Bounds on BHe₂⁷⁺ (isosceles triangle with apex angle 90°, R = 0.8 bohr) carried over from other molecules

Two electrons move in the continuum around fixed nuclei: B and He(2) are each a distance R from He(1), at an angle of 90°, where R = 0.8. In atomic units Ĥ = h₁ + h₂ + 1/r₁₂, with h = −∇²/2 − 5/r_B − 2/r_He(1) − 2/r_He(2). Energies omit the nuclear repulsion, 4/0.8 + 10/0.8 + 10/1.1314 ≈ 26.339. The point group is Cs, with B at (0.40, 0, 0), He(1) at (−0.32, −0.36, 0) and He(2) at (−0.68, 0.36, 0). How well do certified results for other charges and sizes bound the energy E of its lowest singlet and triplet, with no new integral?

Bounds are rounded outwards (lower ones down, upper ones up), with L/κ and its weighted sum rounded down and the cost of missing charge up. Percentages come from the printed numbers.

Let another molecule have the certified lower bound L, and fit on some of these centres when enlarged κ times. Scaling gives κT − ΣZ/r + 1/r₁₂ ≥ L/κ with its charges Z, where T is the kinetic energy. From a library of solved molecules of comparable charge and size, a linear program picks some, with weights w that use no more repulsion than Ĥ has (Σw ≤ 1), and leave a share t = 1 − Σwκ ≥ 0 of T. If charges totalling z are missing once w is rounded down, they and tT are bounded like a hydrogenic atom, which costs z²/t for singlets and 5z²/(8t) for triplets. Then E is at least Σ wL/κ less that cost. Each row names a molecule, its charges and the centres that it is put on, and κ is the first two centres' distance here over that in the molecule (rounded up if irrational).

singlets of diatomics | L | κ | Z at B | Z at He(1) | Z at He(2) | L/κ | w
LiHe³⁺ (3, 2) on B, He(1) | −10.109 | 0.8/1.5 = 8/15 | 3 | 2 | 0 | −18.955 | 0.224
BeLi⁵⁺ (4, 3) on B, He(2) | −18.705 | 1.131371/1.25 ≈ 0.9051 | 4 | 0 | 3 | −20.667 | 0.263
CB⁹⁺ (6, 5) on B, He(1) | −51.191 | 0.8/0.6 = 4/3 | 6 | 5 | 0 | −38.394 | 0.31
NC¹¹⁺ (7, 6) on B, He(2) | −56.939 | 1.131371/1 ≈ 1.13138 | 7 | 0 | 6 | −50.328 | 0.201
weighted sum |  | 0.99824868 | 4.991 | 1.998 | 1.995 | −31.6995 | 0.998

With z = 0.009 + 0.002 + 0.005 and t = 0.00175132, E ≥ −31.6995 − 0.1462 = −31.8457.

singlets of up to three centres | L | κ | Z at B | Z at He(1) | Z at He(2) | L/κ | w
BeHe₂⁶⁺ (4, 2, 2) on B, He(1), He(2) | −20.788 | 0.8/1 = 0.8 | 4 | 2 | 2 | −25.985 | 0.5
BLiH⁷⁺ (5, 1, 3) on B, He(1), He(2) | −30.003 | 0.8/0.8 = 1 | 5 | 1 | 3 | −30.003 | 1/3
OBe¹⁰⁺ (8, 4) on B, He(1) | −75.630 | 0.8/0.5 = 1.6 | 8 | 4 | 0 | −47.269 | 1/6
weighted sum |  | 1 | 5 | 2 | 2 | −30.8717 | 1

No charge is missing, so E ≥ −30.8717. From above, the library's best singlet trial function for this shape, that of BeHeH⁵⁺ (4, 1, 2) on B, He(1), He(2), with κ = 0.8, has T ≤ 13.371, 1/r₁₂ ≤ 2.143 and Σ1/r ≥ 7.251 at B, 2.115 at He(1) and 1.491 at He(2), so E ≤ 13.371/0.8² + (2.143 − 5·7.251 − 2·2.115 − 2·1.491)/0.8 ≤ −30.762.

triplets of diatomics | L | κ | Z at B | Z at He(1) | Z at He(2) | L/κ | w
LiHe³⁺ (3, 2) on B, He(1) | −9.062 | 0.8/1.5 = 8/15 | 3 | 2 | 0 | −16.992 | 0.39
BeLi⁵⁺ (4, 3) on B, He(2) | −17.246 | 1.131371/1.25 ≈ 0.9051 | 4 | 0 | 3 | −19.055 | 0.203
B₂⁸⁺ (5, 5) on B, He(2) | −34.001 | 1.131371/1 ≈ 1.13138 | 5 | 0 | 5 | −30.053 | 0.015
N₂¹²⁺ (7, 7) on B, He(2) | −65.329 | 1.131371/0.8 ≈ 1.41422 | 7 | 0 | 7 | −46.195 | 0.187
OC¹²⁺ (8, 6) on B, He(1) | −74.797 | 0.8/0.5 = 1.6 | 8 | 6 | 0 | −46.749 | 0.203
weighted sum |  | 0.99796514 | 4.99 | 1.998 | 1.993 | −29.0744 | 0.998

With z = 0.01 + 0.002 + 0.007 and t = 0.00203486, E ≥ −29.0744 − 0.1109 = −29.1853.

triplets of up to three centres | L | κ | Z at B | Z at He(1) | Z at He(2) | L/κ | w
BeHe₂⁶⁺ (4, 2, 2) on B, He(1), He(2) | −18.225 | 0.8/1 = 0.8 | 4 | 2 | 2 | −22.782 | 1
weighted sum |  | 0.8 | 4 | 2 | 2 | −22.7820 | 1

With z = 1 and t = 0.2, E ≥ −22.7820 − 3.1250 = −25.9070. From above, the library's best triplet trial function for this shape, that of BeHe₂⁶⁺ (4, 2, 2) on B, He(1), He(2), with κ = 0.8, has T ≤ 11.567, 1/r₁₂ ≤ 0.902 and Σ1/r ≥ 5.028 at B, 2.986 at He(1) and 2.301 at He(2), so E ≤ 11.567/0.8² + (0.902 − 5·5.028 − 2·2.986 − 2·2.301)/0.8 ≤ −25.441.

Solving this system directly shows the losses. In brackets is each bound's distance from the direct upper bound, relative to the ionization energy (the ion's ground energy, from a separate trial function, less this level's upper bound: −16.855 + 30.804 = 13.949 for ¹A′, −16.855 + 25.537 = 8.682 for ³A′):

spin | direct enclosure | direct, without electron repulsion | carried lower bounds | carried upper bound
singlet | [−30.8046141, −30.8045697] | −33.714 (21%) | −31.8457 (7.5%), −30.8717 (0.48%) | −30.762 (0.31%)
triplet | [−25.537962, −25.537240] | −26.698 (13%) | −29.1853 (42%), −25.9070 (4.3%) | −25.441 (1.1%)

The carried bounds alone put the triplet at least 4.8550 above the singlet.